Spin conditions in density-matrix bounds: NPN with N1–P–N2 at 90°, (11e, 8o)

The model geometry is linear, with these bond lengths in Å: each P–N 1.54. From there the angle N1–P–N2 is set to 90°. H is the Coulomb Hamiltonian of 11 electrons in the 8 natural orbitals of a ²A₂ CASSCF/def2-SVP solution, with 9 inner orbitals (5 a₁, 1 b₁, 3 b₂) kept full. This finite model is defined by its integrals in double precision, and its lower bounds say nothing about the continuum.

Orbitals (C2v labels; main atomic weights):
1 (a₁): mainly s; N 2s 45%, P 3s 29%
2 (b₂): mainly s; N 2s 87%
3 (a₁): σ*(P–N); P 3p 32%, P 3s 31%, N 2s 26%
4 (b₁): π(P–N); N 2p 56%, P 3p 43%
5 (a₁): nonbonding; N 2p 93%
6 (a₂): nonbonding π; N 2p 98%
7 (b₂): nonbonding; N 2p 100%
8 (b₁): π*(P–N); P 3p 57%, N 2p 43%

The determinant Φ with occupations |22222100⟩ and unpaired spins up lies at −449.1575 hartree. E is H's lowest doublet eigenvalue, in millihartree (mEh) from there, and −E will be called the correlation energy. How much does each way of imposing the spin tighten the lower bound, and can the bounds order the doublet and the quartet of this H?

Energy bounds are rounded outwards (lower ones down, upper ones up). The gaps and percentages that follow come from the printed numbers.

⟨H⟩ is linear in the one- and two-electron density matrices (the moments), so its minimum under conditions that every state obeys is a lower bound, here certified in interval arithmetic. The minimizing moments are called the optimum. With annihilators a, occupations n = a†a and their total N, ⟨B†B⟩ ≥ 0 for any linear combination B of monomials aa (D), a†a† (Q) or a†a (G). For aaa (T1) or a†aa (T2), the three-electron terms cancel in ⟨B†B + BB†⟩ ≥ 0. T2′ is ⟨B†B + CC†⟩ ≥ 0, where C is of type a†aa and B adds single annihilators to it.

Full CI (246 ²A₂ functions) gives a state Ψ with the leading weights |22222100⟩ 0.789, |22220120⟩ 0.10, |22212101⟩ 0.032, |22211210⟩ 0.024, |22210121⟩ 0.016, |22221011⟩ 0.014 and occupations 1.998, 1.994, 1.994, 1.893, 1.721, 1.013, 0.283, 0.104. Ψ proves E ≤ −171.360 and is numerically exact, so a lower bound's gap to that is its own slack. The lowest quartet (⁴B₁, led by |22221110⟩ 0.888, |22211111⟩ 0.077) is at most −118.049 and the lowest sextet (⁶B₁, led by |22211111⟩ 0.988, |22112111⟩ 0.0072) is at most 83.1.

With only ⟨X(N − 11)⟩ = 0, for X = 1 or a†a, every spin is admitted. ⟨X(S_z − 1/2)⟩ = 0 admits every S ≥ 1/2. ⟨S²⟩ = 3/4 can also be put on spin-averaged moments. One can also fix ⟨S²⟩ together with any S_z of the doublet. In the top component, S_z = 1/2, which is Ψ's and has 6 ↑ and 5 ↓ electrons, ⟨S₋S₊⟩ = 3/4 − 1/2×3/2 = 0, so ⟨XS₊⟩ = 0 as well.

Lower bounds on E, with gaps over the correlation energy (– was not run):
imposed | moments | DQG | DQG+T1 | DQG+T1+T2′ | seconds | ⟨S²⟩ at DQG
no spin | 319 | −195.3 (14%) | −186.43 (8.8%) | −175.15 (2.2%) | 0.1/0.2/1.5 | 0.60
S², averaged | 319 | −194.8 (14%) | −185.99 (8.5%) | −175.15 (2.2%) | 0.08/0.2/1.4 | 0.75
S_z = 1/2 alone | 804 | −187.09 (9.2%) | −181.39 (5.9%) | – | 0.5/0.8 | 0.81
S², S_z = 1/2, S₊ | 804 | −186.53 (8.9%) | −181.21 (5.7%) | −173.068 (1.0%) | 0.4/0.8/6.0 | 0.75

The top component closes 35% of the averaged DQG gap.

With S_z = 1/2 alone, the DQG optimum breaks ⟨XS₊⟩ = 0 for X = a†₆↓a₆↑.
term of XS₊ | Ψ | that optimum
a†₁↑a†₆↓a₆↑a₁↓ | 0.000 | −0.001
a†₂↑a†₆↓a₆↑a₂↓ | 0.000 | 0.000
a†₃↑a†₆↓a₆↑a₃↓ | 0.000 | 0.000
a†₄↑a†₆↓a₆↑a₄↓ | −0.015 | −0.012
a†₅↑a†₆↓a₆↑a₅↓ | 0.000 | 0.006
n₆↓ − n₆↑n₆↓ | 0.032 | 0.054
a†₆↓a†₇↑a₇↓a₆↑ | 0.000 | 0.012
a†₆↓a†₈↑a₈↓a₆↑ | −0.016 | −0.016
sum | 0.001 (0 before rounding) | 0.043

Even in the top component, the DQG optimum violates T1, for example on orbitals 4 [π(P–N)], 5 [nonbonding], 6 [nonbonding π] and 7 [nonbonding]. Take B₁ = a₇↓a₇↑a₄↓ and B₂ = a₇↑a₆↓a₅↓ (braces are anticommutators).
rounded mean of | Ψ | DQG
{B₁†, B₁} = n₄↓n₇↑n₇↓ + (1−n₄↓)(1−n₇↑)(1−n₇↓) = 1 − n₄↓ − n₇↑ − n₇↓ + n₄↓n₇↑ + n₄↓n₇↓ + n₇↑n₇↓ | 0.142 | 0.146
{B₂†, B₂} = n₅↓n₆↓n₇↑ + (1−n₅↓)(1−n₆↓)(1−n₇↑) | 0.026 | 0.019
{B₁†, B₂} = −[n₇↑ + (1−n₇↑)]a†₄↓a†₇↓a₆↓a₅↓ = −a†₄↓a†₇↓a₆↓a₅↓ | 0.054 | 0.064
In the last column the cross term's size exceeds the Cauchy–Schwarz limit √(0.146×0.019) = 0.053. For B = B₁ − 2B₂, ⟨B†B + BB†⟩ = 0.146 + 4×0.019 − 4×0.064 = −0.034, against 0.030 in Ψ. Alone, this 2×2 block gives E ≥ −186.43, closing 0.7% of the gap.

There too, the DQG optimum violates T2, for example on orbitals 4 [π(P–N)], 6 [nonbonding π] and 8 [π*(P–N)]. Take B₁ = a†₄↑a₈↓a₆↓ and B₂ = a†₈↑a₆↓a₄↓.
rounded mean of | Ψ | DQG
{B₁†, B₁} = (1−n₄↑)n₆↓n₈↓ + n₄↑(1−n₆↓)(1−n₈↓) = n₄↑ − n₄↑n₆↓ − n₄↑n₈↓ + n₆↓n₈↓ | 0.902 | 0.905
{B₂†, B₂} = n₄↓n₆↓(1−n₈↑) + (1−n₄↓)(1−n₆↓)n₈↑ | 0.022 | 0.016
{B₁†, B₂} = [n₆↓ + (1−n₆↓)]a†₈↑a†₈↓a₄↓a₄↑ = a†₈↑a†₈↓a₄↓a₄↑ | −0.118 | −0.150
In the last column the cross term's size exceeds the Cauchy–Schwarz limit √(0.905×0.016) = 0.120. For B = B₁ + 5B₂, ⟨B†B + BB†⟩ = 0.905 + 25×0.016 − 10×0.150 = −0.195, against 0.272 in Ψ. Alone, this 2×2 block gives E ≥ −186.47, closing 0.4% of the gap.

With averaged moments, the DQG optimum violates T1, for example on orbitals 4 [π(P–N)], 6 [nonbonding π] and 8 [π*(P–N)]. For B = a₈↑a₆↑a₄↑, {B†, B} = n₄↑n₆↑n₈↑ + (1−n₄↑)(1−n₆↑)(1−n₈↑) = 1 − n₄↑ − n₆↑ − n₈↑ + n₄↑n₆↑ + n₄↑n₈↑ + n₆↑n₈↑ has the mean 0.002 in the averaged Ψ, but −0.023 in that optimum.

The quartet is bounded with averaged moments and ⟨S²⟩ = 15/4. With the top component's bounds and the two trial energies, that encloses its height above the doublet.
conditions | quartet ≥ | at least | at most
DQG | −130.36 | −130.36 − (−171.360) = 41.000 | −118.049 − (−186.53) = 68.481
DQG+T1 | −125.16 | −125.16 − (−171.360) = 46.200 | −118.049 − (−181.21) = 63.161
DQG+T1+T2′ | −119.792 | −119.792 − (−171.360) = 51.568 | −118.049 − (−173.068) = 55.019
DQG proves that the doublet is the lower of the two in these orbitals, and the last rung pins the splitting to a width of 3.451, or 6.5% of the trial energies' difference.